Bottom of the lowest band, from local energies, in an oblique lattice with plane group p1

A particle in the infinite continuum has H = −∇² + V, where

V = 0.5 C₁ + 0.4 C₂ + 0.3 C₃
C₁ = cos x
C₂ = sin y
C₃ = cos(x − y)

The coordinates are the phases bᵢ·r of the cell's reciprocal basis, so ∇² = ∂x² + 0.5∂x∂y + 2∂y², with energies in units of ħ²b₁²/2m. Reciprocal vectors G = (h, j) have integer entries, and |G|² = h² + 0.5hj + 2j². Bound the least energy E₀, which is measured from V's mean.

Bounds are rounded outwards (lower ones down, upper ones up). Percentages come from the printed numbers.

Term by term V ≥ −(0.5×1 + 0.4×1 + 0.3×1) = −1.2, and subdividing the cell proves V ≥ v = −1.05. To improve on E₀ ≥ −1.05, write H = (∇ + ∇S)†·(∇ + ∇S) + ε, with S real and periodic. Here ε = V + ∇²S − |∇S|² is the local energy of exp(−S). The first term is nonnegative and annihilates exp(−S), so min ε ≤ E₀ ≤ max ε (Barta).

Build S from C₁, C₂ and C₃. Each symmetrized wave C below has −∇²C = tC, so its coefficient in ∇Cᵢ·∇Cⱼ is that in CᵢCⱼ times (tᵢ + tⱼ − t)/2.

wave | t | size at most
C₁ | 1 | 1
C₂ | 2 | 1
C₃ | 2.5 | 1
C₄ = sin x | 1 | 1
C₅ = cos y | 2 | 1
C₆ = sin(x − y) | 2.5 | 1
C₇ = sin(x + y) | 3.5 | 1
C₈ = cos 2x | 4 | 1
C₉ = cos(2x − y) | 5 | 1
C₁₀ = sin(x − 2y) | 8 | 1
C₁₁ = cos 2y | 8 | 1
C₁₂ = cos(2x − 2y) | 10 | 1

C₁² = 1/2 + (1/2) C₈, so |∇C₁|² = 1/2 − (1/2) C₈
C₁C₂ = −(1/2) C₆ + (1/2) C₇, so ∇C₁·∇C₂ = −(1/8) C₆ − (1/8) C₇
C₁C₃ = (1/2) C₅ + (1/2) C₉, so ∇C₁·∇C₃ = (3/8) C₅ − (3/8) C₉
C₂² = 1/2 − (1/2) C₁₁, so |∇C₂|² = 1 + C₁₁
C₂C₃ = (1/2) C₄ − (1/2) C₁₀, so ∇C₂·∇C₃ = (7/8) C₄ + (7/8) C₁₀
C₃² = 1/2 + (1/2) C₁₂, so |∇C₃|² = 5/4 − (5/4) C₁₂

For S = s₁C₁ + s₂C₂ + s₃C₃, ε has mean −0.5 s₁² − s₂² − 1.25 s₃², and its terms include C₁ times 0.5 − s₁, C₂ times 0.4 − 2 s₂ and C₃ times 0.3 − 2.5 s₃.

The coefficients 0.5, 0.2 and 0.12 would make ∇²S cancel V. Tuned for a term-by-term estimate, S = 0.36 C₁ + 0.2 C₂ + 0.12 C₃ gives
ε = −0.1228 + 0.14 C₁ − 0.042 C₄ − 0.0324 C₅ + 0.018 C₆ + 0.018 C₇ + 0.0648 C₈ + 0.0324 C₉ − 0.042 C₁₀ − 0.04 C₁₁ + 0.018 C₁₂.
The waves add up to at most 0.4476 in size, so E₀ ≥ −0.571.

Tuned for the true minimum, S = 0.32 C₁ + 0.15 C₂ + 0.11 C₃ gives
ε = −0.088825 + 0.18 C₁ + 0.1 C₂ + 0.025 C₃ − 0.028875 C₄ − 0.0264 C₅ + 0.012 C₆ + 0.012 C₇ + 0.0512 C₈ + 0.0264 C₉ − 0.028875 C₁₀ − 0.0225 C₁₁ + 0.015125 C₁₂.
At (π, 3π/2), ε ≈ −0.310, and subdivision proves −0.321 ≤ ε ≤ 0.29 everywhere.

Since min ε is concave in S, it can be maximized numerically, and then proved by subdivision. The listed waves join S in order of their terms' sizes in the last ε above. The shortfall is measured from the upper end of −0.17228 ≤ E₀ ≤ −0.17227, which Ritz's method and a Schur complement give in 433 fully symmetric functions (the ground state is positive, so it has that symmetry).

waves in S | rounded coefficients of C₁, C₂, C₃ | E₀ ≥ | relative shortfall | time
C₁, C₂ and C₃ | 0.32, 0.15, 0.11 | −0.321 | 86% | 16 ms
+ C₄, C₈ | 0.41, 0.18, 0.11 | −0.265 | 54% | 41 ms
+ C₅, C₉, C₁₀ | 0.43, 0.18, 0.11 | −0.242 | 40% | 55 ms
+ C₆, C₇, C₁₁, C₁₂ | 0.43, 0.19, 0.12 | −0.201 | 17% | 86 ms
+ 12 more from the previous row's ε | 0.45, 0.19, 0.12 | −0.188 | 9.1% | 0.3 s
+ 24 more from the previous row's ε | 0.46, 0.19, 0.12 | −0.1803 | 4.7% | 0.4 s

Add one wave to C₁, C₂ and C₃ and optimize again, for six of the nine others. C₄ with a rounded coefficient of −0.018 gives E₀ ≥ −0.310 (removing 7.4% of the shortfall), C₅ with −0.0080 gives −0.315 (4.0%), C₈ with 0.022 gives −0.276 (30%), C₉ with 0.0034 gives −0.316 (3.4%), C₁₀ with −0.0029 gives −0.309 (8.1%) and C₁₁ with −0.0072 gives −0.288 (22%).

Second-order perturbation theory gives −0.5²×(1/2)/1 − 0.4²×(1/2)/2 − 0.3²×(1/2)/2.5 ≈ −0.1830, which is provably too low, by about 6.2% of |E₀|.